Quantum bond vibrations in decapentaene, C₁₀H₁₂

In a Su–Schrieffer–Heeger model without Coulomb terms, 10 π electrons in all, each of spin ½, move on 10 carbon atoms, bonded along 1–2–3–4–5–6–7–8–9–10. The one-electron matrix h has −t on each of the 9 bonds, and each t is the coordinate of its own untruncated oscillator, with the potential (t − 1)²/κ and the quantum ω. In units of an unstrained bond's hopping, κ = 1 and ω = 0.05. Enclose the ground energy E, counted from the free oscillators' zero-point energy.

Bounds are rounded outwards (lower ones down, upper ones up), and both terms of a bond's energy are rounded so as to lower it. The tables' gaps come from the printed numbers.

At t = 1, det(x + h) = (x⁵ − x⁴ − 4x³ + 3x² + 3x − 1)(x⁵ + x⁴ − 4x³ − 3x² + 3x + 1). The occupied Hückel levels are −1.919, −1.683, −1.310, −0.831, −0.285, which before rounding give −12.053. A Lewis structure that doubles 1–2, 3–4, 5–6, 7–8, 9–10, at t = 2, gives E ≤ −5·3 = −15.

At any geometry the electrons' energy is at least −tr|X|, with X = h − μ, and tr|X| ≤ tr(A + XA⁻¹X)/2 for every matrix A > 0. That is quadratic in the t's, so H lies above a set of softened harmonic oscillators. For μ = 0 and a diagonal A, each atom adds −A/2. A bond gains −ct², with c the mean of 1/A on its two atoms, and its ground energy is −c/(1 − κc) + (ω/2)(√(1 − κc) − 1).
A = 2.3, as in McClelland's bound, gives E ≥ −10·1.15 − 9(0.7693 + 0.0063) = −18.4804. Better, take A = 1.9 on the two atoms with one bond and 2.4 on the eight atoms with two bonds:
two bonds of type 1–2: c = 215/456, 1 − κc = 241/456, energy −0.8922 − 0.0069
seven bonds of type 2–2: c = 5/12, 1 − κc = 7/12, energy −0.7143 − 0.006
So E ≥ −(2·1.9 + 8·2.4)/2 − 2·0.8991 − 7·0.7203 = −18.3403.

From above, relaxing the bonds to t = 1 + κp, with p the bond order, moves the levels to −3.13, −2.77, −2.22, −1.54, −0.81, at an elastic cost of 4.515. From the unrounded levels, that determinant gives E ≤ −16.416, and mixing in states with one phonon and one electron–hole pair gives E ≤ −16.431 (20 ms). The unrounded levels' HOMO–LUMO gap goes from 0.569 to 1.614. The tables give upper minus lower bound relative to the upper bound's gain over Hückel, here 4.378. The choice A = |X|, with μ at the Fermi level, makes the inequality exact at one geometry. At the relaxed one its diagonal is 1.80, 2.29, 2.10, 2.16, 2.13, 2.13, 2.16, 2.10, 2.29, 1.80. The first two rows are worked above, and each later bound is a separate certificate with a full matrix A.
A | E ≥ | gap
a number | −18.4804 | 47%
by number of bonds | −18.3403 | 44%
|X| with every t ≈ 1.66 | no bound: the oscillators are unstable | undefined
|X| at the relaxed geometry | −16.501 | 1.6%
optimized (7 ms) | −16.501 | 1.6%

At the relaxed geometry the comparison potential touches the true one and is convex, so for classical nuclei that geometry is the global minimum (to 10⁻⁶ in energy). The optimized A leaves frequencies of 0.43, 0.48, 0.53, 0.56, 0.62, 0.71, 0.75, 0.77, 0.78 times ω. Against the determinant it loses 0.085, 0.52% of that in the potential's minimum and 99.48% in zero-point energy, while the phonon admixture gains 0.015. Uncertified:
bonds | Hückel p | relaxed t | mean t in the lower bound
1–2, 9–10 | 0.86 | 1.93 | 1.92
2–3, 8–9 | 0.50 | 1.36 | 1.37
3–4, 7–8 | 0.75 | 1.86 | 1.85
4–5, 6–7 | 0.54 | 1.40 | 1.41
5–6 | 0.73 | 1.85 | 1.83

one change | range of relaxed t | E ≥, relaxed A | E ≥, optimized A | E ≤ | gap
ω = 0.03 | as above | −16.467 | −16.467 | −16.425 | 0.96%
ω = 0.3 | as above | −16.926 | −16.911 | −16.499 | 9.3%
ω = 0.5 | as above | −17.266 | −17.224 | −16.546 | 15%
ω = 1 | as above | −18.115 | −17.960 | −16.643 | 29%
κ = 0.1 | 1.05 to 1.09 | −12.490 | −12.490 | −12.478 | 2.8%
κ = 0.2 | 1.09 to 1.18 | −12.927 | −12.927 | −12.906 | 2.5%
κ = 0.3 | 1.14 to 1.27 | −13.366 | −13.366 | −13.336 | 2.3%
κ = 1.2 | 1.41 to 2.13 | −17.418 | −17.418 | −17.340 | 1.5%
κ = 1.5 | 1.46 to 2.43 | −18.809 | −18.808 | −18.722 | 1.3%